He⁺ in a harmonic well, m = 2, odd in z: a two-sided bound from Temple's inequality, and the terms that raise the lower bound

An electron moves at distance r from a charge 2 fixed at the origin, and at distance ρ from the z axis. A harmonic trap centred on the origin has frequency 0.08 along z and 0 across. E is the lowest level with angular momentum 2 about the z axis that is odd in z. In atomic units
  H = −∇²/2 + V, with V = 2z²/625 − 2/r.
The task is to bound E from both sides, without a basis set. Proved bounds are rounded outwards at each step, starting from unrounded values. The window and the final percentages come from the printed energies, and a number after “at most” is rounded up.

The configurations are 0 ≤ ρ ≤ r, and V = −2/r + 2r²/625 − 2ρ²/625. The lowest state is unique and has no nodes beyond those that its symmetry forces, so it is χ times a function of r and ρ, where χ = (x + iy)²z. As ∇²χ = 0, ∇²(χf) = χΔf, where Δf = ∇²f + 2∇χ·∇f/χ. Then
  |∇r|² = 1, |∇ρ|² = 1, ∇r·∇ρ = ρ/r, Δr = 8/r, Δρ = 5/ρ.

Let E₁ be the next level among states of this form, or the start of their continuum if there is none. On these states (H − E)(H − E₁) ≥ 0, as no level lies between. For a trial state with mean ⟨H⟩ < E₁ and variance σ² = ⟨H²⟩ − ⟨H⟩², that gives
  ⟨H⟩ − σ²/(E₁ − ⟨H⟩) ≤ E ≤ ⟨H⟩ (Temple's inequality).
E₁ may be replaced by a proved lower bound that is still above ⟨H⟩, but not by a variational estimate, which is too high. So first bound E₁ from below.

Share the kinetic energy between K = −κ∇²/2 − 2/r and L = −η²∇²/2 + 2z²/625, with κ + η² = 1.
Take K first. This is hydrogen-like, with levels −2/(κn²), and among all states with this symmetry there is one with n = 4 below those with n = 5. So its two lowest levels are at least K₀ = −1/(8κ) and K₁ = −2/(25κ).
Now take L. This is an oscillator with frequencies 0 across the axis and 0.08η along it. Motion across the axis is free, so the spectrum is continuous from its lowest point. So its two lowest levels are at least L₀ = 0.12η and L₁ = 0.12η.
By Weyl's inequality, E₁ is at least K₁ + L₀ and at least K₀ + L₁. Scan η from 0 to 0.95 in steps of 0.05. Some of the results, including the best, are:
  η | K₁ + L₀ | K₀ + L₁
  0 | −0.0800 | −0.1250
  0.3 | −0.0520 | −0.1014
  0.6 | −0.0530 | −0.1234
  0.9 | −0.3131 | −0.5499
  0.45 | −0.0464 | −0.1028
The best is η = 0.45, which proves E₁ ≥ −0.0464.

Another way is to use 1/r ≤ 1/ρ, where ρ is the distance from the axis. The motions along and across the axis then separate. Across it, there is a two-dimensional hydrogen-like atom, with levels −2/n², and with this angular momentum the lowest two have n = 5/2 and 7/2, and are −8/25 and −8/49. Along it, there is an oscillator of frequency 0.08, whose two lowest levels of this symmetry are 0.12 and 0.28. Exciting one or the other gives at least −0.0433 or −0.0400, which proves E₁ ≥ −0.0433.

The better of these is E₁ ≥ −0.0433. Now take ψ = χP exp(−S). For any function g,
  H(χg exp(−S)) = χ(Wg + ∇S·∇g − Δg/2) exp(−S), with W = V + ΔS/2 − |∇S|²/2.
The variance is the mean square of Hψ/ψ − ⟨H⟩, the deviation of the local energy. Each round shows how much of it lies in a few regions, but chooses its term by scanning a fixed list of 21 terms for P and 3 for S, with S limited to three terms in all. A constant in a denominator is tried at two values, and the better is used. Terms are ranked by the lower bound that they give. The best term, one of the next four, the one with the lowest ⟨H⟩ and a few drawn at random are shortlisted and optimized more thoroughly, and the best of them is kept. A large variational calculation, which is no part of the proof, is done first to set the regions and the constants, to measure gains and to judge when to stop.
The tables below are only computed. Those of the shortlists use unrounded values, and leave out near-ties with the best. For each state that is kept, P is optimized again after S is rounded, and ⟨H⟩ and σ² are enclosed by quadrature with rigorous error bounds.

Start with S = 0.67r and P = 1. The local energy is
  W = 0.68/r − 0.22445 + 0.0032r² − 0.0032ρ²,
so its mean and variance follow from those of its terms, which are shown rounded:
  term | mean | covariances with the terms so far
  1/r | 0.1675000 | 0.004008
  r² | 50.1225 | −1.679, 1172
  ρ² | 33.4150 | −1.119, 781.6, 669.9
Then ⟨H⟩ ≈ −0.05709 and σ² ≤ 0.00228. Temple's correction is at most 0.00228/0.0137 ≤ 0.167, which proves −0.225 ≤ E ≤ −0.0570.

Round 1. Of four regions, which may overlap, those with the most variance are:
  region | probability | share of σ² | mean deviation there
  r < 4 | 9% | 19% | 0.055
  r > 10 | 8% | 36% | 0.034
  ρ < 3 | 10% | 21% | 0.057
With S = αr, some shortlisted terms for P have these values of ∇S·∇g − Δg/2:
  g = ρ⁴: 4αρ⁴/r − 16ρ²
  g = ρ⁴/r²: −16ρ²/r² + 13ρ⁴/r⁴ + 2αρ⁴/r³
With all the parameters optimized again for each shortlisted term:
  term | its coefficient | ⟨H⟩ | σ² | lower bound
  r² − ρ² in S | 0.020 | −0.06695 | 9.22×10⁻⁵ | −0.0708
  ρ⁴ in P | 0.000037 | −0.05822 | 0.00229 | −0.212
  ρ⁴/r² in P | 0.022 | −0.06445 | 0.00105 | −0.1140
Keep r² − ρ² in S. Rounded, S = 0.53r + 0.02(r² − ρ²) and P = 1.
Then ⟨H⟩ ≈ −0.066957 and σ² ≤ 9.25×10⁻⁵. Temple's correction is at most 9.25×10⁻⁵/0.0236 ≤ 0.00392, which proves −0.07088 ≤ E ≤ −0.06695.

Round 2. Of four regions, which may overlap, those with the most variance are:
  region | probability | share of σ² | mean deviation there
  r > 10 | 14% | 45% | 0.011
  ρ < 3 | 5% | 17% | −0.002
  ρ > 10 | 9% | 27% | 0.010
With S = αr + β(r² − ρ²), some shortlisted terms for P have these values of ∇S·∇g − Δg/2:
  g = ρ⁴/r²: −16ρ²/r² + 13ρ⁴/r⁴ + 2αρ⁴/r³ − 4βρ⁴/r² + 4βρ⁶/r⁴
  g = ρ²: 2αρ²/r − 6
  g = ρ²/r: −6/r + 5ρ²/r³ + αρ²/r² − 2βρ²/r + 2βρ⁴/r³
  g = ρ⁴/r: −16ρ²/r + 7ρ⁴/r³ + 3αρ⁴/r² − 2βρ⁴/r + 2βρ⁶/r³
With all the parameters optimized again for each shortlisted term:
  term | its coefficient | ⟨H⟩ | σ² | lower bound
  ρ⁴/r² in P | −0.0020 | −0.067152 | 6.87×10⁻⁵ | −0.07003
  ρ² in P | −0.0026 | −0.067206 | 5.28×10⁻⁵ | −0.06941
  r² in S | 0.0055 | −0.067257 | 3.50×10⁻⁵ | −0.06872
  ρ²/r in P | −0.045 | −0.067312 | 2.27×10⁻⁵ | −0.06826
  ρ⁴/r in P | −0.00010 | −0.067107 | 7.89×10⁻⁵ | −0.07042
Keep ρ²/r in P. Rounded, S = 0.47r + 0.0267(r² − ρ²) and P = 1 − 0.044ρ²/r.
Then ⟨H⟩ ≈ −0.0673130 and σ² ≤ 2.28×10⁻⁵. Temple's correction is at most 2.28×10⁻⁵/0.0240 ≤ 9.50×10⁻⁴, which proves −0.068263 ≤ E ≤ −0.067312.

Round 3. Of four regions, which may overlap, those with the most variance are:
  region | probability | share of σ² | mean deviation there
  r > 10 | 12% | 43% | 0.0043
  ρ < 3 | 5% | 23% | 0.0024
  ρ > 10 | 7% | 29% | 0.0031
With S = αr + β(r² − ρ²), some shortlisted terms for P have these values of ∇S·∇g − Δg/2:
  g = rρ⁴: −16rρ² − 8ρ⁴/r + 5αρ⁴ + 2βrρ⁴ − 2βρ⁶/r
  g = r² − ρ²: −3 + 2αr − 2αρ²/r + 4βr² − 4βρ²
  g = ρ⁴: 4αρ⁴/r − 16ρ²
  g = ρ⁶/r⁴: −30ρ⁴/r⁴ + 30ρ⁶/r⁶ + 2αρ⁶/r⁵ − 8βρ⁶/r⁴ + 8βρ⁸/r⁶
With all the parameters optimized again for each shortlisted term:
  term | its coefficient | ⟨H⟩ | σ² | lower bound
  r² in S | 0.0033 | −0.067354 | 1.13×10⁻⁵ | −0.06782
  rρ⁴ in P | 0.000000027 | −0.067315 | 2.24×10⁻⁵ | −0.06825
  r² − ρ² in P | −0.0037 | −0.067368 | 9.03×10⁻⁶ | −0.06774
  ρ⁴ in P | 0.00000065 | −0.067314 | 2.23×10⁻⁵ | −0.06824
  ρ² in S | 0.0033 | −0.067354 | 1.13×10⁻⁵ | −0.06782
  ρ⁶/r⁴ in P | 0.00066 | −0.067335 | 1.78×10⁻⁵ | −0.06808
Keep r² − ρ² in P. Rounded, S = 0.475r + 0.021(r² − ρ²) and P = 1 − 0.04ρ²/r − 0.0036(r² − ρ²).
Then ⟨H⟩ ≈ −0.0673638 and σ² ≤ 9.22×10⁻⁶. Temple's correction is at most 9.22×10⁻⁶/0.0240 ≤ 3.85×10⁻⁴, which proves −0.067749 ≤ E ≤ −0.067363.

Round 4. Of four regions, which may overlap, those with the most variance are:
  region | probability | share of σ² | mean deviation there
  r < 4 | 5% | 32% | 0.0026
  r > 10 | 12% | 31% | 0.0033
  ρ < 3 | 5% | 35% | 0.0026
With S = αr + β(r² − ρ²), some shortlisted terms for P have these values of ∇S·∇g − Δg/2:
  g = ρ⁶/r⁵: −30ρ⁴/r⁵ + 35ρ⁶/r⁷ + αρ⁶/r⁶ − 10βρ⁶/r⁵ + 10βρ⁸/r⁷
  g = 1/(30 + r²): 9/(30 + r²)² − 2αr/(30 + r²)² − 4βr²/(30 + r²)² + 4βρ²/(30 + r²)² − 4r²/(30 + r²)³
  g = rρ²: −6r − 6ρ²/r + 3αρ² + 2βrρ² − 2βρ⁴/r
With all the parameters optimized again for each shortlisted term:
  term | its coefficient | ⟨H⟩ | σ² | lower bound
  ρ⁶/r⁵ in P | 0.0020 | −0.0673708 | 8.45×10⁻⁶ | −0.067722
  1/(30 + r²) in P | −8.5 | −0.0673882 | 6.04×10⁻⁶ | −0.067639
  ρ² in S | 0.0025 | −0.0673861 | 3.95×10⁻⁶ | −0.067550
  ρ²/(100 + r²) in P | −0.49 | −0.0673868 | 4.57×10⁻⁶ | −0.067576
  rρ² in P | no gain (meaning under about 1% of what is left to gain)
Keep ρ² in S, although 1/(30 + r²) in P gives a lower ⟨H⟩. Rounded, S = 0.467r + 0.0204(r² − ρ²) + 0.0024ρ² and P = 1 − 0.03ρ²/r − 0.0042(r² − ρ²).
Then ⟨H⟩ ≈ −0.0673869 and σ² ≤ 3.95×10⁻⁶. Temple's correction is at most 3.95×10⁻⁶/0.0240 ≤ 1.65×10⁻⁴, which proves −0.067552 ≤ E ≤ −0.067386.

Round 5. Of four regions, which may overlap, those with the most variance are:
  region | probability | share of σ² | mean deviation there
  r > 10 | 11% | 43% | −0.0003
  ρ < 3 | 5% | 28% | within ±0.00005
  ρ > 10 | 6% | 32% | −0.0020
With S = αr + β(r² − ρ²) + γρ², some shortlisted terms for P have these values of ∇S·∇g − Δg/2:
  g = ρ⁴/r: −16ρ²/r + 7ρ⁴/r³ + 3αρ⁴/r² − 2βρ⁴/r + 2βρ⁶/r³ + 8γρ⁴/r − 2γρ⁶/r³
  g = ρ⁶/r⁴: −30ρ⁴/r⁴ + 30ρ⁶/r⁶ + 2αρ⁶/r⁵ − 8βρ⁶/r⁴ + 8βρ⁸/r⁶ + 12γρ⁶/r⁴ − 8γρ⁸/r⁶
  g = ρ⁴/r²: −16ρ²/r² + 13ρ⁴/r⁴ + 2αρ⁴/r³ − 4βρ⁴/r² + 4βρ⁶/r⁴ + 8γρ⁴/r² − 4γρ⁶/r⁴
  g = ρ⁴: −16ρ² + 4αρ⁴/r + 8γρ⁴
  g = ρ⁴/r³: −16ρ²/r³ + 18ρ⁴/r⁵ + αρ⁴/r⁴ − 6βρ⁴/r³ + 6βρ⁶/r⁵ + 8γρ⁴/r³ − 6γρ⁶/r⁵
With all the parameters optimized again for each shortlisted term:
  term | its coefficient | ⟨H⟩ | σ² | lower bound
  ρ⁴/r in P | 0.00033 | −0.06739751 | 5.32×10⁻⁷ | −0.0674196
  ρ²/(30 + r²) in P | −0.25 | −0.06739386 | 2.26×10⁻⁶ | −0.0674878
  ρ⁶/r⁴ in P | 0.00038 | −0.06739311 | 2.95×10⁻⁶ | −0.067516
  ρ⁴/r² in P | 0.0033 | −0.06738729 | 2.83×10⁻⁶ | −0.067505
  ρ⁴ in P | 0.0000018 | −0.06739444 | 2.90×10⁻⁶ | −0.067515
  ρ⁴/r³ in P | 0.0027 | −0.06738714 | 3.68×10⁻⁶ | −0.067540
Keep ρ⁴/r in P. Rounded, S = 0.478r + 0.0325(r² − ρ²) + 0.0072ρ² and P = 1 − 0.005ρ²/r + 0.0121(r² − ρ²) + 0.00034ρ⁴/r.
Then ⟨H⟩ ≈ −0.06739752 and σ² ≤ 5.37×10⁻⁷. Temple's correction is at most 5.37×10⁻⁷/0.0240 ≤ 2.24×10⁻⁵, which proves −0.0674200 ≤ E ≤ −0.0673975.
Only five rounds were planned, so stop here.

The window is 2.3×10⁻⁵ wide, at most 1.3×10⁻⁴ of the binding energy below the continuum for this symmetry at 0.12. The large variational calculation gives E ≈ −0.0674001 and E₁ ≤ 0.0077 (computed). So 88% of the window lies below E, and a better bound on E₁ could cut Temple's correction by at most 68%.